Effective mass along ∇x from the ground state's density, in a hexagonal lattice with plane group p6

In the infinite continuum, H = −∇² + (∇²√ρ)/√ρ has ground state √ρ, where

ρ = 1 − 0.15 C₁ + 0.15 C₂ + 0.1 C₃
C₁ = cos(2x − y) + cos(x − 2y) + cos(x + y)
C₂ = cos 2x + cos 2y + cos(2x − 2y)
C₃ = cos(3x − 2y) + cos(2x + y) + cos(x − 3y)

The coordinates are the phases of the reciprocal basis vectors, in which ∇² = ∂x² + ∂x∂y + ∂y². For small k along ∇x the lowest band is φ|k|². Bound φ = m/m*, which is also a mean-field condensate's superfluid fraction at this density.

Bounds are rounded outwards (lower ones down, upper ones up). Percentages come from the printed numbers.

For periodic u, the state √ρ exp(iκ(x + u)) has energy κ²J, where J = ⟨ρ|∇(x + u)|²⟩ is a mean over the cell. The best u is exact to order κ², so φ = min J. Subdividing the cell proves 0.17 ≤ ρ ≤ 1.51, so φ ≥ 0.17. By Cauchy–Schwarz, any conserved current also gives a lower bound. A uniform one gives φ ≥ 1/⟨1/ρ⟩ ≥ 0.87. At fixed x, ρ averages to 1 + 0.15 cos 2x, so the best u(x) gives the harmonic mean of that, φ ≤ 0.989.

Any u has a residual r = ∇·ρ∇(x + u), and correcting it would lower J by exactly ⟨r (−∇·ρ∇)⁻¹ r⟩. Replacing ρ there by its extremes puts the minimum between J − R/0.17 and J − R/1.51, where R = ⟨r (−∇²)⁻¹ r⟩. These 35 waves are needed, with −∇²f = tf:

wave | t | mean square
f₁ = sin(2x − y) | 3 | 1/2
f₂ = sin(x + y) | 3 | 1/2
f₃ = sin 2x | 4 | 1/2
f₄ = sin(2x − 2y) | 4 | 1/2
f₅ = sin 2y | 4 | 1/2
f₆ = sin(3x − 2y) | 7 | 1/2
f₇ = sin(2x + y) | 7 | 1/2
f₈ = sin(x − 3y) | 7 | 1/2
f₉ = sin x | 1 | 1/2
f₁₀ = sin(x − y) | 1 | 1/2
f₁₁ = sin y | 1 | 1/2
f₁₂ = sin(x − 2y) | 3 | 1/2
f₁₃ = sin(3x − y) | 7 | 1/2
f₁₄ = sin(2x − 3y) | 7 | 1/2
f₁₅ = sin(x + 2y) | 7 | 1/2
f₁₆ = sin 3x | 9 | 1/2
f₁₇ = sin(3x − 3y) | 9 | 1/2
f₁₈ = sin 3y | 9 | 1/2
f₁₉ = sin(4x − 2y) | 12 | 1/2
f₂₀ = sin(2x + 2y) | 12 | 1/2
f₂₁ = sin(4x − y) | 13 | 1/2
f₂₂ = sin(4x − 3y) | 13 | 1/2
f₂₃ = sin(3x + y) | 13 | 1/2
f₂₄ = sin(3x − 4y) | 13 | 1/2
f₂₅ = sin(x + 3y) | 13 | 1/2
f₂₆ = sin 4x | 16 | 1/2
f₂₇ = sin 4y | 16 | 1/2
f₂₈ = sin(5x − 2y) | 19 | 1/2
f₂₉ = sin(5x − 3y) | 19 | 1/2
f₃₀ = sin(3x + 2y) | 19 | 1/2
f₃₁ = sin(2x + 3y) | 19 | 1/2
f₃₂ = sin(5x − y) | 21 | 1/2
f₃₃ = sin(4x + y) | 21 | 1/2
f₃₄ = sin(x + 4y) | 21 | 1/2
f₃₅ = sin(4x + 2y) | 28 | 1/2

∇x·∇C₁ = −1.5 f₁ − 1.5 f₂, ∇x·∇C₂ = −2 f₃ − f₄ − f₅ and ∇x·∇C₃ = −2 f₆ − 2.5 f₇ + 0.5 f₈. So u = 0 has r = 0.225 f₁ + 0.225 f₂ − 0.3 f₃ − 0.15 f₄ − 0.15 f₅ − 0.2 f₆ − 0.25 f₇ + 0.05 f₈ and R = 0.225²×(1/2)/3 + 0.225²×(1/2)/3 + 0.3²×(1/2)/4 + 0.15²×(1/2)/4 + 0.15²×(1/2)/4 + 0.2²×(1/2)/7 + 0.25²×(1/2)/7 + 0.05²×(1/2)/7 ≈ 0.04125, giving 0.757 ≤ φ ≤ 0.973, which gains nothing from below. Next vary u in f₁, f₂, f₃ and f₇.

−∇·(C₁∇f₁) = (3/4) f₂ + (3/4) f₁₂ + (9/4) f₁₆ + (9/4) f₁₇ + 3 f₁₉
−∇·(C₂∇f₁) = (3/2) f₇ + (3/2) f₁₄ + 3 f₂₁ + 3 f₂₂
−∇·(C₃∇f₁) = (3/4) f₁₀ + (3/4) f₁₅ + (9/4) f₂₄ + 3 f₂₆ + (15/4) f₂₉
−∇·(C₁∇f₂) = (3/4) f₁ − (3/4) f₁₂ + (9/4) f₁₆ + (9/4) f₁₈ + 3 f₂₀
−∇·(C₂∇f₂) = −(3/2) f₈ + (3/2) f₁₃ + 3 f₂₃ + 3 f₂₅
−∇·(C₃∇f₂) = (3/4) f₉ − (3/4) f₁₄ + (9/4) f₂₁ + 3 f₂₇ + (15/4) f₃₀
−∇·(C₁∇f₃) = 2 f₆ + (1/2) f₁₀ + (1/2) f₁₁ + 2 f₁₅ + (7/2) f₂₁ + (7/2) f₂₃
−∇·(C₂∇f₃) = f₄ + f₅ + 3 f₁₉ + 3 f₂₀ + 4 f₂₆
−∇·(C₃∇f₃) = (1/2) f₁₁ + (3/2) f₁₇ + (5/2) f₂₅ + 4 f₂₈ + (9/2) f₃₃
−∇·(C₁∇f₇) = 2 f₅ + (5/4) f₉ + (11/4) f₁₃ + (17/4) f₂₅ + 5 f₂₆ + (23/4) f₃₀
−∇·(C₂∇f₇) = (3/2) f₁ + f₁₁ + 3 f₁₈ + 4 f₂₁ + (11/2) f₃₁ + 6 f₃₃
−∇·(C₃∇f₇) = (7/4) f₆ − (7/4) f₈ + (21/4) f₃₂ + (21/4) f₃₄ + 7 f₃₅

With coefficients c₁, c₂, c₃ and c₇, J = 1 − 0.225 c₁ − 0.225 c₂ + 0.3 c₃ + 0.25 c₇ + 1.5 c₁² − 0.1125 c₁c₂ + 0.225 c₁c₇ + 1.5 c₂² + 2 c₃² + 3.5 c₇². Near its minimum, u = 0.081 f₁ + 0.078 f₂ − 0.075 f₃ − 0.038 f₇ has J ≈ 0.9661 and
r = −0.000675 f₁ + 0.0001125 f₂ − 0.13875 f₄ − 0.15015 f₅ − 0.21585 f₆ − 0.002225 f₇ + 0.0609 f₈ − 0.012975 f₉ − 0.0117 f₁₀ + 0.003825 f₁₁ + 0.0003375 f₁₂ − 0.033225 f₁₃ − 0.012375 f₁₄ − 0.028575 f₁₅ + 0.0536625 f₁₆ + 0.0385875 f₁₇ + 0.043425 f₁₈ + 0.0702 f₁₉ + 0.06885 f₂₀ − 0.070575 f₂₁ − 0.03645 f₂₂ − 0.074475 f₂₃ − 0.018225 f₂₄ − 0.040575 f₂₅ − 0.0078 f₂₆ − 0.0234 f₂₇ + 0.03 f₂₈ − 0.030375 f₂₉ − 0.062025 f₃₀ + 0.03135 f₃₁ + 0.01995 f₃₂ + 0.06795 f₃₃ + 0.01995 f₃₄ + 0.0266 f₃₅.
Then R ≈ 0.01074 (its largest parts being 31% from f₆, 26% from f₅ and 22% from f₄), so 0.902 ≤ φ ≤ 0.959. The best u has the symmetry of ∇x·∇ρ, and all such waves up to a cutoff give:

symmetrized waves in u | J ≤ | φ ≥ | φ ≤ | width/(1 − φ) | time
15 with t ≤ 7 | 0.957 | 0.941 | 0.955 | 30% | 0.8 ms
36 with t ≤ 19 | 0.9541 | 0.9495 | 0.9536 | 8.7% | 0.9 ms
81 with t ≤ 43 | 0.95295 | 0.95268 | 0.95292 | 0.51% | 1 ms
180 with t ≤ 97 | 0.9528688 | 0.9528575 | 0.9528675 | 0.021% | 3 ms
384 with t ≤ 211 | 0.95286534 | 0.95286516 | 0.95286532 | 0.00034% | 7 ms

So 1.04946625 ≤ m*/m ≤ 1.04946644. Second order in ρ − 1 gives 1 − 0.04125, which is provably too high, by about 12% of 1 − φ.

Changing the modulation gives:

ρ | second order | certified φ
1 − 0.075 C₁ + 0.075 C₂ + 0.05 C₃ | 0.9897 | [0.9893, 0.9894]
1 + 0.075 C₁ − 0.075 C₂ − 0.05 C₃ | 0.9897 | [0.9897, 0.9898]
1 + 0.15 C₂ + 0.1 C₃ | 0.9756 | [0.9756, 0.9757]
1 − 0.15 C₁ + 0.1 C₃ | 0.9756 | [0.9739, 0.9740]
1 − 0.15 C₁ + 0.15 C₂ | 0.9663 | [0.9640, 0.9641]